From DQ towards DQG, one inequality at a time: methylenephosphorane (H₃PCH₂), (4e, 4o)

The model geometry is Cs, with these bond lengths in Å: C–P 1.67; P–H1, P–H2 1.41; P–H3 1.45; C–H4, C–H5 1.09. Angles: H3–P–C 130°, H1–P–C 113°, H4–C–P 118°. Dihedrals: H3–P–C–H4 76°, H1–P–C–H4 −45°, H2–P–C–H4 −163°. H is the Coulomb Hamiltonian of 4 electrons in the 4 natural orbitals of a ¹A′ CASSCF/cc-pVDZ solution, with 11 inner orbitals (9 a′, 2 a″) kept full. This finite model is defined by its integrals in double precision, and its lower bounds say nothing about the continuum.

Orbitals (Cs labels; main atomic weights):
1 (a′): σ(C–H); H4/H5 1s 45%, C 2p 27%
2 (a″): σ(C–H); C 2p 55%, H4/H5 1s 43%
3 (a′): σ*(C–H); H4/H5 1s 52%, C 2s 30%
4 (a″): σ*(C–H); H4/H5 1s 55%, C 2p 41%

The determinant Φ with occupations |2200⟩ lies at −381.4169 hartree. E is H's lowest singlet eigenvalue, in millihartree (mEh) from there, and −E will be called the correlation energy. Starting from the DQ lower bound, how much does each short violated inequality of type G buy?

Energy bounds are rounded outwards (lower ones down, upper ones up). The gaps and percentages that follow come from the printed numbers.

⟨H⟩ is linear in the one- and two-electron density matrices (the moments), so its minimum under conditions that every state obeys is a lower bound, here certified in interval arithmetic. The minimizing moments are called the optimum. With annihilators a, occupations n = a†a and their total N, ⟨B†B⟩ ≥ 0 for any linear combination B of monomials aa (D), a†a† (Q) or a†a (G). The moments are spin-invariant, and obey the sum rules ⟨X(N − 4)⟩ = ⟨XS_z⟩ = 0 for X = 1 or a†a.

Full CI (12 ¹A′ functions) gives a state Ψ with the leading weights |2200⟩ 0.9829, |1111⟩ 0.0074, |2002⟩ 0.0039, |0220⟩ 0.0036, |2020⟩ 0.0016, |0202⟩ 0.0006 and occupations 1.984, 1.982, 0.018, 0.016. Ψ proves E ≤ −32.197 and is numerically exact, so a lower bound's gap to that is its own slack. DQ gives E ≥ −68.9, a gap of 114% of the correlation energy, and DQG gives E ≥ −32.927 (2.3%, in 0.02 s). Each step below finds a few monomials that expose a violation in the last optimum, imposes the condition on all their combinations (a small block of its matrix), and minimizes again. Progress is given as a share of the way from DQ to DQG. Moments are uncertified, and those of the DQ optimum include the occupations 1.965, 1.965, 0.035, 0.035.

Step 1. The optimum violates G on orbitals 1, 2 [σ(C–H)] and 3, 4 [σ*(C–H)]. Take B₁ = a†₄↑a₂↑, B₂ = a†₄↓a₂↓ and B₃ = a†₁↑a₃↑.
rounded mean of | Ψ | DQ
B₁†B₁ = n₂↑(1−n₄↑) = n₂↑ − n₂↑n₄↑ | 0.989 | 0.983
B₂†B₂ = n₂↓(1−n₄↓) = n₂↓ − n₂↓n₄↓ | 0.989 | 0.983
B₃†B₃ = (1−n₁↑)n₃↑ = n₃↑ − n₁↑n₃↑ | 0.006 | 0.017
B₁†B₂ = a†₂↑a₄↑a†₄↓a₂↓ = −a†₂↑a†₄↓a₄↑a₂↓ | 0.001 | 0.000
B₁†B₃ = a†₂↑a₄↑a†₁↑a₃↑ = a†₁↑a†₂↑a₄↑a₃↑ | −0.013 | −0.131
B₂†B₃ = a†₂↓a₄↓a†₁↑a₃↑ = a†₁↑a†₂↓a₄↓a₃↑ | −0.048 | −0.134
For B = B₁ + B₂ + 6B₃, the last column gives ⟨B†B⟩ = 0.983 + 0.983 + 36×0.017 + 2×0.000 − 12×0.131 − 12×0.134 = −0.602, against 1.464 in Ψ. Then E ≥ −58.5, up by 10.4, and 29% of the way.

Step 2. The optimum violates G on orbitals 1, 2 [σ(C–H)]. Take B₁ = a†₁↑a₂↑ and B₂ = a†₂↓a₁↓.
rounded mean of | Ψ | after step 1
B₁†B₁ = (1−n₁↑)n₂↑ = n₂↑ − n₁↑n₂↑ | 0.008 | 0.002
B₂†B₂ = n₁↓(1−n₂↓) = n₁↓ − n₁↓n₂↓ | 0.009 | 0.001
B₁†B₂ = a†₂↑a₁↑a†₂↓a₁↓ = a†₂↑a†₂↓a₁↓a₁↑ | 0.004 | 0.007
In the last column the cross term's size exceeds the Cauchy–Schwarz limit √(0.002×0.001) = 0.001. For B = B₁ − B₂, ⟨B†B⟩ = 0.002 + 0.001 − 2×0.007 = −0.011, against 0.009 in Ψ. Then E ≥ −57.9, up by 0.6, and 31% of the way.

Step 3. The optimum violates G on orbitals 1, 2 [σ(C–H)] and 3, 4 [σ*(C–H)]. Take B₁ = a†₄↓a₂↓, B₂ = a†₃↓a₁↓ and B₃ = a†₁↑a₃↑.
rounded mean of | Ψ | after step 2
B₁†B₁ = n₂↓(1−n₄↓) = n₂↓ − n₂↓n₄↓ | 0.989 | 0.985
B₂†B₂ = n₁↓(1−n₃↓) = n₁↓ − n₁↓n₃↓ | 0.989 | 0.984
B₃†B₃ = (1−n₁↑)n₃↑ = n₃↑ − n₁↑n₃↑ | 0.006 | 0.016
B₁†B₂ = a†₂↓a₄↓a†₃↓a₁↓ = −a†₂↓a†₃↓a₄↓a₁↓ | 0.006 | 0.004
B₁†B₃ = a†₂↓a₄↓a†₁↑a₃↑ = a†₁↑a†₂↓a₄↓a₃↑ | −0.048 | −0.092
B₂†B₃ = a†₁↓a₃↓a†₁↑a₃↑ = a†₁↑a†₁↓a₃↓a₃↑ | −0.060 | −0.133
For B = B₁ + B₂ + 7B₃, the last column gives ⟨B†B⟩ = 0.985 + 0.984 + 49×0.016 + 2×0.004 − 14×0.092 − 14×0.133 = −0.389, against 0.772 in Ψ. Then E ≥ −49.9, up by 8.0, and 53% of the way.

Step 4. The optimum violates G on orbitals 1, 2 [σ(C–H)] and 3, 4 [σ*(C–H)]. Take B₁ = a†₄↓a₂↓, B₂ = a†₃↓a₁↓ and B₃ = a†₂↑a₄↑.
rounded mean of | Ψ | after step 3
B₁†B₁ = n₂↓(1−n₄↓) = n₂↓ − n₂↓n₄↓ | 0.989 | 0.988
B₂†B₂ = n₁↓(1−n₃↓) = n₁↓ − n₁↓n₃↓ | 0.989 | 0.985
B₃†B₃ = (1−n₂↑)n₄↑ = n₄↑ − n₂↑n₄↑ | 0.006 | 0.012
B₁†B₂ = a†₂↓a₄↓a†₃↓a₁↓ = −a†₂↓a†₃↓a₄↓a₁↓ | 0.006 | 0.004
B₁†B₃ = a†₂↓a₄↓a†₂↑a₄↑ = a†₂↑a†₂↓a₄↓a₄↑ | −0.062 | −0.099
B₂†B₃ = a†₁↓a₃↓a†₂↑a₄↑ = a†₁↓a†₂↑a₄↑a₃↓ | −0.048 | −0.090
For B = B₁ + B₂ + 8B₃, the last column gives ⟨B†B⟩ = 0.988 + 0.985 + 64×0.012 + 2×0.004 − 16×0.099 − 16×0.090 = −0.275, against 0.614 in Ψ. Then E ≥ −47.2, up by 2.7, and 60% of the way.

Step 5. The optimum violates G on orbitals 2 [σ(C–H)] and 3 [σ*(C–H)]. Take B₁ = a†₂↑a₂↓ and B₂ = a†₃↑a₃↓.
rounded mean of | Ψ | after step 4
B₁†B₁ = (1−n₂↑)n₂↓ = n₂↓ − n₂↑n₂↓ | 0.0037 | −0.0008
B₂†B₂ = (1−n₃↑)n₃↓ = n₃↓ − n₃↑n₃↓ | 0.0037 | −0.0008
B₁†B₂ = a†₂↓a₂↑a†₃↑a₃↓ = a†₂↓a†₃↑a₃↓a₂↑ | 0.0009 | 0.0023
The last column's −0.0008 for B₁ is already impossible, and the cross term makes it worse. For B = B₁ − B₂, ⟨B†B⟩ = −0.0008 − 0.0008 − 2×0.0023 = −0.0062, against 0.0056 in Ψ. Then E ≥ −47.1, up by 0.1, and 61% of the way.

Step 6. The optimum violates G on orbitals 1, 2 [σ(C–H)] and 3, 4 [σ*(C–H)]. Take B₁ = a†₃↑a₂↓, B₂ = a†₂↑a₃↓ and B₃ = a†₁↑a₄↓.
rounded mean of | Ψ | after step 5
B₁†B₁ = n₂↓(1−n₃↑) = n₂↓ − n₂↓n₃↑ | 0.9857 | 0.9826
B₂†B₂ = (1−n₂↑)n₃↓ = n₃↓ − n₂↑n₃↓ | 0.0040 | 0.0078
B₃†B₃ = (1−n₁↑)n₄↓ = n₄↓ − n₁↑n₄↓ | 0.0030 | 0.0072
B₁†B₂ = a†₂↓a₃↑a†₂↑a₃↓ = −a†₂↑a†₂↓a₃↓a₃↑ | 0.0397 | 0.0654
B₁†B₃ = a†₂↓a₃↑a†₁↑a₄↓ = −a†₁↑a†₂↓a₄↓a₃↑ | 0.0481 | 0.0860
B₂†B₃ = a†₃↓a₂↑a†₁↑a₄↓ = −a†₁↑a†₃↓a₄↓a₂↑ | 0.0031 | 0.0001
For B = B₁ − 4B₂ − 6B₃, the last column gives ⟨B†B⟩ = 0.9826 + 16×0.0078 + 36×0.0072 − 8×0.0654 − 12×0.0860 + 48×0.0001 = −0.1838, against 0.4117 in Ψ. Then E ≥ −46.7, up by 0.4, and 62% of the way.

Step 7. The optimum violates G on orbitals 1, 2 [σ(C–H)] and 3, 4 [σ*(C–H)]. Take B₁ = a†₄↑a₃↑, B₂ = a†₂↑a₁↑ and B₃ = a†₂↓a₁↓.
rounded mean of | Ψ | after step 6
B₁†B₁ = n₃↑(1−n₄↑) = n₃↑ − n₃↑n₄↑ | 0.0087 | 0.0035
B₂†B₂ = n₁↑(1−n₂↑) = n₁↑ − n₁↑n₂↑ | 0.0090 | 0.0029
B₃†B₃ = n₁↓(1−n₂↓) = n₁↓ − n₁↓n₂↓ | 0.0090 | 0.0029
B₁†B₂ = a†₃↑a₄↑a†₂↑a₁↑ = a†₂↑a†₃↑a₄↑a₁↑ | −0.0059 | −0.0032
B₁†B₃ = a†₃↑a₄↑a†₂↓a₁↓ = a†₂↓a†₃↑a₄↑a₁↓ | −0.0043 | −0.0029
B₂†B₃ = a†₁↑a₂↑a†₂↓a₁↓ = −a†₁↑a†₂↓a₂↑a₁↓ | 0.0033 | −0.0003
For B = B₁ + B₂ + B₃, the last column gives ⟨B†B⟩ = 0.0035 + 0.0029 + 0.0029 − 2×0.0032 − 2×0.0029 − 2×0.0003 = −0.0035, against 0.0129 in Ψ. Then E ≥ −46.5, up by 0.2, and 62% of the way.

Step 8. The optimum violates G on orbitals 1 [σ(C–H)] and 4 [σ*(C–H)]. Take B₁ = a†₄↑a₄↓ and B₂ = a†₁↑a₁↓.
rounded mean of | Ψ | after step 7
B₁†B₁ = (1−n₄↑)n₄↓ = n₄↓ − n₄↑n₄↓ | 0.0037 | 0.0001
B₂†B₂ = (1−n₁↑)n₁↓ = n₁↓ − n₁↑n₁↓ | 0.0037 | −0.0003
B₁†B₂ = a†₄↓a₄↑a†₁↑a₁↓ = a†₁↑a†₄↓a₄↑a₁↓ | 0.0009 | 0.0011
The last column's −0.0003 for B₂ is already impossible, and the cross term makes it worse. For B = B₁ − B₂, ⟨B†B⟩ = 0.0001 − 0.0003 − 2×0.0011 = −0.0024, against 0.0056 in Ψ. Then E ≥ −46.5, with no visible gain.

Step 9. The optimum violates G on orbitals 3, 4 [σ*(C–H)]. Take B₁ = a†₄↑a₃↓ and B₂ = a†₃↑a₄↓.
rounded mean of | Ψ | after step 8
B₁†B₁ = n₃↓(1−n₄↑) = n₃↓ − n₃↓n₄↑ | 0.0054 | 0.0030
B₂†B₂ = (1−n₃↑)n₄↓ = n₄↓ − n₃↑n₄↓ | 0.0046 | 0.0023
B₁†B₂ = a†₃↓a₄↑a†₃↑a₄↓ = −a†₃↑a†₃↓a₄↓a₄↑ | −0.0039 | −0.0031
In the last column the cross term's size exceeds the Cauchy–Schwarz limit √(0.0030×0.0023) = 0.0026. For B = B₁ + B₂, ⟨B†B⟩ = 0.0030 + 0.0023 − 2×0.0031 = −0.0009, against 0.0022 in Ψ. Then E ≥ −46.4, up by 0.1, and 63% of the way.

Step 10. The optimum violates G on orbitals 1, 2 [σ(C–H)] and 3, 4 [σ*(C–H)]. Take B₁ = a†₃↑a₁↑, B₂ = a†₃↓a₁↓ and B₃ = a†₂↑a₄↑.
rounded mean of | Ψ | after step 9
B₁†B₁ = n₁↑(1−n₃↑) = n₁↑ − n₁↑n₃↑ | 0.9892 | 0.9868
B₂†B₂ = n₁↓(1−n₃↓) = n₁↓ − n₁↓n₃↓ | 0.9892 | 0.9868
B₃†B₃ = (1−n₂↑)n₄↑ = n₄↑ − n₂↑n₄↑ | 0.0064 | 0.0124
B₁†B₂ = a†₁↑a₃↑a†₃↓a₁↓ = −a†₁↑a†₃↓a₃↑a₁↓ | 0.0013 | 0.0005
B₁†B₃ = a†₁↑a₃↑a†₂↑a₄↑ = a†₁↑a†₂↑a₄↑a₃↑ | −0.0132 | −0.0744
B₂†B₃ = a†₁↓a₃↓a†₂↑a₄↑ = a†₁↓a†₂↑a₄↑a₃↓ | −0.0481 | −0.0864
For B = B₁ + B₂ + 11B₃, the last column gives ⟨B†B⟩ = 0.9868 + 0.9868 + 121×0.0124 + 2×0.0005 − 22×0.0744 − 22×0.0864 = −0.0626, against 1.4068 in Ψ. Then E ≥ −46.4, with no visible gain.

Some later steps, taken in the same way:
step | type | the block's lowest eigenvalue | E ≥ | of the way | gap over −E
15 | G | −0.00021 | −46.0 | 64% | 43%
18 | G | −0.000022 | −46.0 | 64% | 43%

At step 10, withdrawing the block of step 1, 2, 3, 4, 5, 6, 7, 8, 9 or 10 would cost under 0.1, under 0.1, 2.5, 2.2, 0.1, 0.1, 0.3, 0.1, under 0.1 or under 0.1 mEh. After step 18 the search finds nothing more to add. After step 18, the whole matrix still has an eigenvalue of −0.036 in G.